A band-filling lower bound for the Kondo lattice model on the stacked kagome lattice at n = 1

Spin-½ electrons move on an infinite three-dimensional lattice with sites A, B and C in each cell. Each site i also has a localized spin ½, labelled i′. Each cell's bonds, with the far end's cell offset in brackets, are of two types:
  α: A–B, A–C, B–C, B–A(1,0,0), C–A(0,1,0), B–C(1,−1,0), with t = 1
  β (between layers): A–A(0,0,1), B–B(0,0,1), C–C(0,0,1), with t = 0.5
Each site has six bonds.

  H = −Σ_bonds t T_ij + Σ_sites J_K S_i·S_i′,

with T_ij = Σ_σ (c†_iσ c_jσ + h.c.), n_i = n_i↑ + n_i↓ and S_i the spin at i. Here J_K = 2. There is n = 1 electron per site, and e is the ground-state energy per site. How well does Pauli's principle for composite fermions bound e?

Bounds are rounded outwards (lower ones down, upper ones up). Gaps and percentages come from the printed numbers.

All sites are equivalent, so a ground state averaged over lattice symmetries and spin rotations has ⟨n_iσ⟩ = 1/2. Let F_i = (S_i′·σ)c_i, with σ the Pauli matrices, and y = S_i·S_i′. Summed over spin, c†F = 2y and F†F = (3/4)n_i − 2y. The mean anticommutators are 1 for c and 3/4 − 2⟨y⟩ for F, with no cross term, and ⟨y⟩ ≥ −3/4 makes the latter at most 9/4. For any μ and λ, H − (μ − 3λ/4)N is a quadratic form in (c, F), and each level ε of the hopping matrix gives it the block [[ε − μ, 0.5 + λ/2], [0.5 + λ/2, λ]]. Since 0 ≤ A†A ≤ {A, A†} for any sum A of these operators, the matching block of occupations lies between 0 and diag(1, 9/4). Its least energy f is the sum of the negative eigenvalues of that diagonal matrix times the form's block. They solve E² − τE + D = 0, with τ the product's trace and D its determinant. With both spins,
  e ≥ μ − 0.75λ + 2 avg f(ε),
where avg is the mean over the levels.

At wave vector k the levels solve ε³ + (3 cos k₃)ε² − (4.5 + 2 cos k₁ + 2 cos k₂ + 2 cos(k₁ − k₂) − 1.5 cos 2k₃)ε + 4 + 4 cos k₁ + 4 cos k₂ − 5.25 cos k₃ − cos(k₁ + k₃) − cos(k₁ − k₃) + 4 cos(k₁ − k₂) − cos(k₂ + k₃) − cos(k₂ − k₃) − cos(k₁ − k₂ + k₃) − cos(k₁ − k₂ − k₃) + 0.25 cos 3k₃ = 0. Let w sum the products of t over the walks of j steps from A to each site. By j:
    1: 1 on B(−1,0,0), C(0,−1,0), B, C; 0.5 on A(0,0,−1), A(0,0,1). Σw² = 4.5.
    2: 4.5 on A; 1 on 20 sites; 0.25 on A(0,0,−2), A(0,0,2). Σw² = 40.375.
    3: 8.5 on 4 sites; 6.375 on A(0,0,−1), A(0,0,1); 4 on A; 2 on 10 sites; 1.5 on 24 sites; 1 on 12 sites; 0.75 on 8 sites; 0.125 on A(0,0,−3), A(0,0,3). Σw² = 496.8125.
    4: 40.375 on A; 18 on 4 sites; 15.5 on 8 sites; 15 on 4 sites; 14 on 4 sites; 8 on A(0,0,−1), A(0,0,1); 6.25 on A(0,0,−2), A(0,0,2); 6 on A(−1,1,0), A(1,−1,0); 4 on 28 sites; 3 on 4 sites; 2 on 26 sites; 1.5 on 24 sites; 1 on 16 sites; 0.5 on 8 sites; 0.0625 on A(0,0,−4), A(0,0,4). Σw² ≈ 7470.3.
    5: 102.875 on 4 sites; 85.3125 on A(0,0,−1), A(0,0,1); 80 on A; 46 on 4 sites; 44 on 4 sites; 42 on A(−1,1,0), A(1,−1,0); 41.25 on 8 sites; 33.75 on 8 sites; 31.25 on 8 sites; 25 on 8 sites; 22 on 4 sites; 18.75 on 8 sites; 15 on 4 sites; 10 on 18 sites; 8 on A(−1,−1,0), A(1,1,0); 7.5 on 8 sites; 6 on 4 sites; 5.15625 on A(0,0,−3), A(0,0,3); 5 on 32 sites; 4 on 4 sites; 2.5 on 56 sites; 2 on 10 sites; 1.25 on 24 sites; 1 on 12 sites; 0.3125 on 8 sites; 0.03125 on A(0,0,−5), A(0,0,5). Σw² ≈ 128090.
The moment M_j = avg ε^j is (−1)^j w at the start, and M_2j = Σw². These and longer walks give M_1 = 0, M_2 = 4.5, M_3 = −4, M_4 = 40.375, M_5 = −80, M_6 = 496.8125, M_7 = −1466.5 and M_8 ≈ 7470.3. Numbers marked ≈ are rounded from exact fractions, which the later steps use.

A site's |t| add up to 5, so x = ε/5 lies in [−1, 1], and any polynomial p(x) ≤ f there gives a bound. It suffices that p ≤ 0, p ≤ τ and p² − τp + D ≥ 0, which exact root isolation confirms. The mean of x^j is M_j/5^j.
  μ = −0.3, λ = 0.1: τ = ε + 0.525, D = 0.225ε − 0.613125, p = −2.323x² + 2.43x − 0.664, and −0.375 + 2(−0.664 − 2.323 × 0.18) gives e ≥ −2.5393.
  μ = 0, λ = 0.2: τ = ε + 0.45, D = 0.45ε − 0.81, p = −0.193x⁴ − 1.512x³ − 2.633x² + 3.108x − 0.723, and −0.15 + 2(−0.723 − 2.633 × 0.18 − 1.512 × (−0.032) − 0.193 × 0.0646) gives e ≥ −2.4721.
  μ = 0, λ = 0.1: τ = ε + 0.225, D = 0.225ε − 0.680625, p = −1.882x⁶ + 0.136x⁵ + 3.046x⁴ − 0.396x³ − 3.295x² + 2.788x − 0.735, and −0.075 + 2(−0.735 − 3.295 × 0.18 − 0.396 × (−0.032) + 3.046 × 0.0646 + 0.136 × (−0.0256) − 1.882 × 0.031796) gives e ≥ −2.4390.
For the last, with each entry rounded from its exact value:
ε | τ | D | roots | f | p
−5 | −4.775 | −1.806 | −5.127, 0.352 | −5.127 | −5.394
−3.75 | −3.525 | −1.524 | −3.914, 0.389 | −3.914 | −3.916
−2.5 | −2.275 | −1.243 | −2.730, 0.455 | −2.730 | −2.747
−1.25 | −1.025 | −0.962 | −1.619, 0.594 | −1.619 | −1.620
0 | 0.225 | −0.681 | −0.720, 0.945 | −0.720 | −0.735
1.25 | 1.475 | −0.399 | −0.234, 1.709 | −0.234 | −0.239
2.5 | 2.725 | −0.118 | −0.043, 2.768 | −0.043 | −0.049
3.75 | 3.975 | 0.163 | 0.041, 3.934 | 0 | −0.003
5 | 5.225 | 0.444 | 0.086, 5.139 | 0 | −0.338

Upper bounds come from trial states. Uncorrelated sites, filled at random so as to minimize just the on-site terms, have energy −1.5. A Fermi sea among frozen local spins (hardly any net spin) gives e ≤ −1.8559. Separate rods holding 5/9 of the bonds, in matrix-product states of bond dimension 120, give e ≤ −2.0439. A gap is the distance from a lower bound to −2.0439, relative to the energy −1.5 + 2.0439 = 0.5439 gained over the uncorrelated sites.

Higher degrees use longer walks:
highest degree allowed | μ | λ | lower bound | gap | seconds
2 | −0.3 | 0.1 | −2.5393 | 91% | 0.2
4 | 0 | 0.2 | −2.4721 | 79% | 0.1
6 | 0 | 0.1 | −2.4390 | 73% | 0.1
8 | 0.06 | 0.12 | −2.4169 | 69% | 0.2
12 | 0.04 | 0.12 | −2.4159 | 68% | 0.3
16 | 0.03 | 0.12 | −2.4157 | 68% | 0.6
24 | 0.03 | 0.13 | −2.4152 | 68% | 1

Bounding the two parts of H separately gives −1.8100 for the free band (at degree 24) and −1.5 for the on-site term, or −3.3100 together, a gap of 233%. The table's last row closes 71% of that. With λ = 0, which leaves out the identity for F†F, degree 24 gives −2.4662 in place of −2.4152.

Anderson's bound instead spreads one cell of H − μN over equivalent terms of an operator h on the sites A000 B000 C000 A001, numbered from 1, and takes its lowest level over all particle numbers. Sites are named by position, so B100 is site B of cell (1,0,0). The best weights, at μ = 0.78, round to
  h = −4.92(T_12 + T_13)/2 − 1.08 T_23 − 1.5 T_14 + 4.7 S_1·S_1′ + 1.12(S_2·S_2′ + S_3·S_3′)/2 + 0.18 S_4·S_4′ − 0.78 n_1 − 1.72(n_2 + n_3)/2 + 0.16 n_4.
With 0, 1, 2, … electrons the lowest levels are about 0.00, −7.01, −10.61, −11.174, −11.196, −11.163, −10.65, −9.65, −4.68. The proved minimum gives e ≥ [−11.1956 + 0.78 × 3]/3 ≥ −2.9519. A separate certificate, not shown, has less rounded coefficients, and its own minimum over all particle numbers gives −2.9515.
Below, J_K varies, and new upper bounds are from mean-field states or uncorrelated sites.
J_K | separate parts | degree 24 | cluster | upper bound
0.5 | −2.1850 | −1.8642 | −2.6489 | −1.8022
1 | −2.5600 | −2.0004 | −2.7222 | −1.8126
2 | −3.3100 | −2.4152 | −2.9515 | −2.0439
4 | −4.8100 | −3.5496 | −3.8068 | −3.0000
8 | −7.8100 | −6.2792 | −6.3878 | −6.0000
The cluster never beats the degree-24 bound here.

Result: −2.4152 ≤ e ≤ −2.0439, a gap of 68%. The lower bound comes from band filling at degree 24, by a separate certificate that is not shown. The best mean-field energy found, −1.8559, is too high by 0.1880 to 0.5593.